Bose–Hubbard model on the sodalite net at filling 2/3

Each site of the infinite sodalite net (the corners and edges of space-filling truncated octahedra) holds any number of bosons, n = b†b. A site has 4 neighbours.
H = −Σ_⟨ij⟩ K_ij + Σ u_i, with K_ij = b_i†b_j + h.c. and u = 10n(n − 1).
Bound e, the lowest energy per site at mean density ⟨n⟩ = 2/3.

Bounds and percentage ranges are rounded outwards (lower ends down, upper ends up). Gaps and other percentages come from the printed numbers.

Anderson's bound writes H as a sum of overlapping cluster Hamiltonians h, each at least its lowest level. A chemical potential handles the density: replacing u by v = u − 1.2n shifts e by −0.8. Each h conserves N = Σ n, so small N can be diagonalized (levels at or near the minimum are rounded down, to certified floors). For the tail of large N, h is bounded by a sum of one-site floors, since ±K_ij ≤ n_i + n_j.
A bond has h = −K₁₂ + ¼(v₁ + v₂). On |1, 1⟩, |2, 0⟩ (symmetrized) it is [−0.6, −2; −2, 4.4]. For N = 0…2 the lowest levels are 0, −1.3, −1.3016. For whole n the floor is 2.5n² − 3.8n ≥ 3n − 4.3 on each end, so h ≥ 3N − 8.6, which is at least 0.4 from N = 3 on. So e ≥ 0.8 + 2 × (−1.3016) ≥ −1.804.

For the star of bonds around a site, let h be 0.53u − 0.35n at the centre, plus the mean of 0.47u − 0.31n − 2K over its 4 neighbours. For N = 0…6 the lowest levels are 0, −1.223, −1.699, −1.9309, −1.9308, −1.559, 0.102. For whole n the floor is 5.3n² − 7.65n ≥ 2n − 4.35 on the centre and 1.175n² − 1.7525n ≥ 2n − 2.805 on each of 4 tips, so h ≥ 2N − 15.57, which is at least −1.57 from N = 7 on. The stars add up to H with u replaced by u − 0.66n, so e ≥ 0.44 − 1.9309 ≥ −1.491.

Trial states bound e from above. The best Gutzwiller product of one-site states that was found has probabilities P(0), P(1), … ≈ 0.351, 0.632, 0.017, <0.001, … with |⟨b⟩| = 0.62. From its unrounded amplitudes, on-site energy 0.351 and hopping −1.541 give e ≤ −1.190. Products of clusters of 2 sites, holding 1/4 of the bonds, give −1.215. Those of 4 sites, holding 1/2 of the bonds, give −1.244.

In the table, a cluster's bonds first have equal weights within a class, each with its share of its ends. Then each u, n and bond gets its own weight. The chemical potential is optimized for every entry. Sectors up to the listed N are certified one by one, on symmetric states, which hold the lowest level by Perron–Frobenius. A double star is a bond and every bond that touches it. 'With all neighbours' adds every adjacent site, and all bonds among them. Gaps from the reweighted bounds to −1.244 are relative to T = 1.59, the size of the hopping energy in the cluster product.
clusters | sites | N ≤ | states in the largest sector | e ≥ (equal) | e ≥ (reweighted) | gap | seconds
bonds | 2 | 24 | 13 | −1.802 | −1.802 | 35% | 0.08
4-rings | 4 | 7 | 20 | −1.560 | −1.560 | 20% | 0.04
stars | 5 | 8 | 53 | −1.492 | −1.491 | 16% | 0.1
double stars | 8 | 12 | 2130 | −1.452 | −1.428 | 12% | 0.7
bonds with all neighbours | 8 | 12 | 9358 | −1.444 | −1.424 | 11% | 2

Once averaged over the lattice's symmetries, a state has the same ⟨n⟩, ⟨u⟩ and ⟨K⟩ throughout each class, and reweighting exploits that. The optimum of the equally weighted bonds with all neighbours has these uncertified averages:
part | averages | its best share of the class's u or K
α: 2 sites of degree 4 | ⟨n⟩ = 0.67, ⟨u⟩ = 0.345 | 0.62
β: 4 sites of degree 1 | ⟨n⟩ = 0.67, ⟨u⟩ = 0.319 | 0.21
γ: 2 sites of degree 2 | ⟨n⟩ = 0.66, ⟨u⟩ = 0.337 | 0.17
1 bond α–α | ⟨K⟩ = 0.79 | 0.26
4 bonds α–β | ⟨K⟩ = 0.92 | 0.44
2 bonds α–γ | ⟨K⟩ = 0.86 | 0.25
1 bond γ–γ | ⟨K⟩ = 0.95 | 0.05
After reweighting, ⟨u⟩ = 0.337 on sites and ⟨K⟩ = 0.88 on bonds. Leaving the weights of n, of u or of the bonds unoptimized gives −1.425, −1.432 or −1.444. With all weights free, also making equivalent sites agree on every P(n) up to n = 4 adds nothing visible. At the reweighted optimum (−1.424) the 8-site cluster has N = 5 and 6 with weights 0.67 and 0.33, and P(n) ≈ 0.350, 0.633, 0.017, <0.001, … on a site of degree 4, against 0.350, 0.633, 0.017, <0.001, … in the cluster product. Thus −1.424 ≤ e ≤ −1.244, and the Gutzwiller bound is too high by 3.3% to 15% of T.

With the hopping scaled by s, using reweighted bonds with all neighbours:
s | e ≥ | Gutzwiller e ≤ | its largest |⟨b⟩|
1/4 | −0.287 | −0.238 | 0.50
1/2 | −0.623 | −0.512 | 0.54
3/4 | −1.003 | −0.828 | 0.58
5/4 | −1.882 | −1.597 | 0.66
3/2 | −2.371 | −2.046 | 0.68
2 | −3.424 | −3.041 | 0.72
As e is concave in s, the true hopping energy at s = 1 is at least (−3.424 + 1.244)/1 = −2.18 and at most (−1.244 + 0.287)/0.75 = −1.276.